A one-dimensional cluster A₃B₃ with contact forces

The real line holds three bosons A of mass 2 and three bosons B of mass 1. H = Σpᵢ²/2mᵢ + Σgᵢⱼδ(xᵢ − xⱼ) over 15 pairs (ħ = 1), where g(AA) = −1, g(AB) = −4 and g(BB) = −3. Is A₃B₃ stable, and where is the bottom E of its spectrum?

Decimal bounds, including those on the margin of stability, are rounded outwards (lower ones down, upper ones up). Percentages come from the printed bounds.

A pair of reduced mass μ has the cusp exp(−κ|x|), with κ = −μg: κ(AA) = 1 × 1 = 1, κ(AB) = 4 × 2/3 = 8/3 and κ(BB) = 3 × 1/2 = 3/2. So A₂ is bound at −½ × 1 × 1 = −1/2, AB is bound at −½ × 8/3 × 4 = −16/3 and B₂ is bound at −½ × 3/2 × 3 = −9/4.

Hall–Post: the internal kinetic energy is the sum of the pairs' relative ones with weights (mᵢ + mⱼ)/9, and each weight divides that pair's energy. That gives E ≥ −3 × (1/2)/(4/9) − 9 × (16/3)/(1/3) − 3 × (9/4)/(2/9) = −711/4 = −177.7500.

Barta: E is at least the least Hψ/ψ of any positive ψ. The product ψ of the 15 cusps cancels every δ, and decays in each gap at the rate a = Σκ of the pairs spanning it. With vᵢ = −∂ᵢ ln ψ/mᵢ, the ten orderings up to reflection have
ordering | a | v | Hψ/ψ = −Σ½mv² | probability, rounded to sum to 1
AAABBB | 10, 18, 24, 19, 11 | −5, −4, −3, 5, 8, 11 | −155 | 0.0632
AABABB | 10, 18, 55/3, 19, 11 | −5, −4, −1/3, −1/3, 8, 11 | −401/3 | 0.0827
AABBAB | 10, 18, 55/3, 47/3, 11 | −5, −4, −1/3, 8/3, 7/3, 11 | −995/9 | 0.1003
AABBBA | 10, 18, 55/3, 47/3, 10 | −5, −4, −1/3, 8/3, 17/3, 5 | −257/3 | 0.1104
ABAABB | 10, 47/3, 55/3, 19, 11 | −5, −17/3, −4/3, −1/3, 8, 11 | −1219/9 | 0.0950
ABABAB | 10, 47/3, 55/3, 47/3, 11 | −5, −17/3, −4/3, 8/3, 7/3, 11 | −337/3 | 0.1152
ABABBA | 10, 47/3, 55/3, 47/3, 10 | −5, −17/3, −4/3, 8/3, 17/3, 5 | −787/9 | 0.1268
ABBAAB | 10, 47/3, 55/3, 47/3, 11 | −5, −17/3, −8/3, 4/3, 7/3, 11 | −337/3 | 0.1152
BAAABB | 11, 47/3, 55/3, 19, 11 | −11, −7/3, −4/3, −1/3, 8, 11 | −481/3 | 0.0864
BAABAB | 11, 47/3, 55/3, 47/3, 11 | −11, −7/3, −4/3, 8/3, 7/3, 11 | −1235/9 | 0.1048
The least value, in BAAABB, proves E ≥ −481/3 ≥ −160.3334. The probabilities go as 1/Πa, and averaging with their unrounded values gives E ≤ −119.4682.

The v need not be a gradient. Squaring ∂ᵢ + mᵢvᵢ proves E ≥ −max Σ½mv² whenever the separation speeds of two neighbours, before and after their exchange, add up to at least −2g: 2 for AA, 8 for AB and 6 for BB. The optimum rounds to this, with v reversed and negated in mirror images.
ordering | v | Σ½mv²
AAABBB | −4.53, −3.53, −2.53, 4.05, 7.05, 10.05 | 122.93645
AABABB | −5.14, −4.14, −0.6, 0.82, 7.24, 10.24 | 123.0492
AABBAB | −5.51, −4.51, −0.63, 2.37, 3.95, 10.36 | 122.9744
AABBBA | −5.79, −4.79, −0.6, 2.4, 5.4, 6.99 | 122.9683
ABAABB | −5.78, −5.1, −0.64, 0.36, 7.09, 10.09 | 122.9907
ABABAB | −6.18, −5.3, −1.18, 2.4, 3.67, 10.29 | 122.92075
ABABBA | −6.48, −5.38, −1.57, 2.43, 5.43, 6.81 | 122.9985
ABBAAB | −6.47, −5.3, −2.3, 2.12, 3.12, 10.02 | 122.9799
BAAABB | −9.51, −2.19, −1.19, −0.19, 6.82, 9.82 | 122.94075
BAABAB | −9.86, −2.74, −1.74, 2.26, 3.25, 10.08 | 123.0645
In BAABAB, for instance, BA has 7.12 + 0.88 = 8 with ABABAB, AA has 2 × 1 = 2, AB has 4 + 4 = 8 with BABAAB, BA has 0.99 + 7.01 = 8 with BAAABB and AB has 6.83 + 1.17 = 8 with BAABBA. Hence E ≥ −123.0645.

For an upper bound, let the rate in a gap depend freely on the two groups that it separates: a = 11.5 for A–A₂B₃, 10.2 for B–A₃B₂, 19 for A₂–AB₃, 16.7 for AB–A₂B₂, 17.8 for B₂–A₃B, 22.6 for A₃–B₃ and 19.2 for A₂B–AB₂.
ordering | probability | v | Σ½mv² | contacts Σga
AAABBB | 0.0762 | −5.75, −3.75, −1.8, 4.8, 7.6, 10.2 | 142.8 | −11.5 − 19 − 90.4 − 53.4 − 30.6 = −204.9
AABABB | 0.0897 | −5.75, −3.75, −0.2, 0.7, 7.6, 10.2 | 128.5 | −11.5 − 76 − 76.8 − 71.2 − 30.6 = −266.1
AABBAB | 0.0956 | −5.75, −3.75, −0.2, 2.5, 3.25, 10.2 | 112.9 | −11.5 − 76 − 57.6 − 66.8 − 40.8 = −252.7
AABBBA | 0.0848 | −5.75, −3.75, −0.2, 2.5, 5.2, 5.75 | 96.85 | −11.5 − 76 − 57.6 − 50.1 − 46 = −241.2
ABAABB | 0.1020 | −5.75, −5.2, −1.25, 0.7, 7.6, 10.2 | 129.5 | −46 − 66.8 − 19.2 − 71.2 − 30.6 = −233.8
ABABAB | 0.1088 | −5.75, −5.2, −1.25, 2.5, 3.25, 10.2 | 113.9 | −46 − 66.8 − 76.8 − 66.8 − 40.8 = −297.2
ABABBA | 0.0965 | −5.75, −5.2, −1.25, 2.5, 5.2, 5.75 | 97.85 | −46 − 66.8 − 76.8 − 50.1 − 46 = −285.7
ABBAAB | 0.1088 | −5.75, −5.2, −2.5, 1.25, 3.25, 10.2 | 113.9 | −46 − 50.1 − 76.8 − 16.7 − 40.8 = −230.4
BAAABB | 0.1150 | −10.2, −3.25, −1.25, 0.7, 7.6, 10.2 | 145.5 | −40.8 − 16.7 − 19.2 − 71.2 − 30.6 = −178.5
BAABAB | 0.1226 | −10.2, −3.25, −1.25, 2.5, 3.25, 10.2 | 129.9 | −40.8 − 16.7 − 76.8 − 66.8 − 40.8 = −241.9
The unrounded entries give E ≤ −121.5921, and sums of 3, 8 and 24 such functions, which lack in–out correlation between identical particles, give −121.7913, −121.8723 and −121.9327 (1.2 s).

Against E ≤ −121.9327, relative gaps are 46% for Hall–Post, 31% for Barta and 0.86% for the unrounded v, whose bound is −122.9839 (30 ms). Uncertified, the optimum's multipliers (and the trial state) give probability 0.131 (0.125) to BAABAB, 0.131 (0.116) to BAAABB and 0.102 (0.108) to ABBAAB, the trial state's three likeliest orderings, while ⟨δ⟩ is 4.85 (5.06) for AA, 5.28 (5.22) for AB and 4.61 (4.54) for BB.

The same bound on the fragments gives thresholds of at least −74.8856 for A + A₂B₃, at least −66.3893 for B + A₃B₂, at least −43.5991 for AB + A₂B₂, at least −37.2155 for A₂ + AB₃, at least −30.9671 for A₂B + AB₂, at least −28.8629 for B₂ + A₃B and −11 for A₃ + B₃. So A₃B₃ is stable, by at least 47.0471, or about 39% of |E|.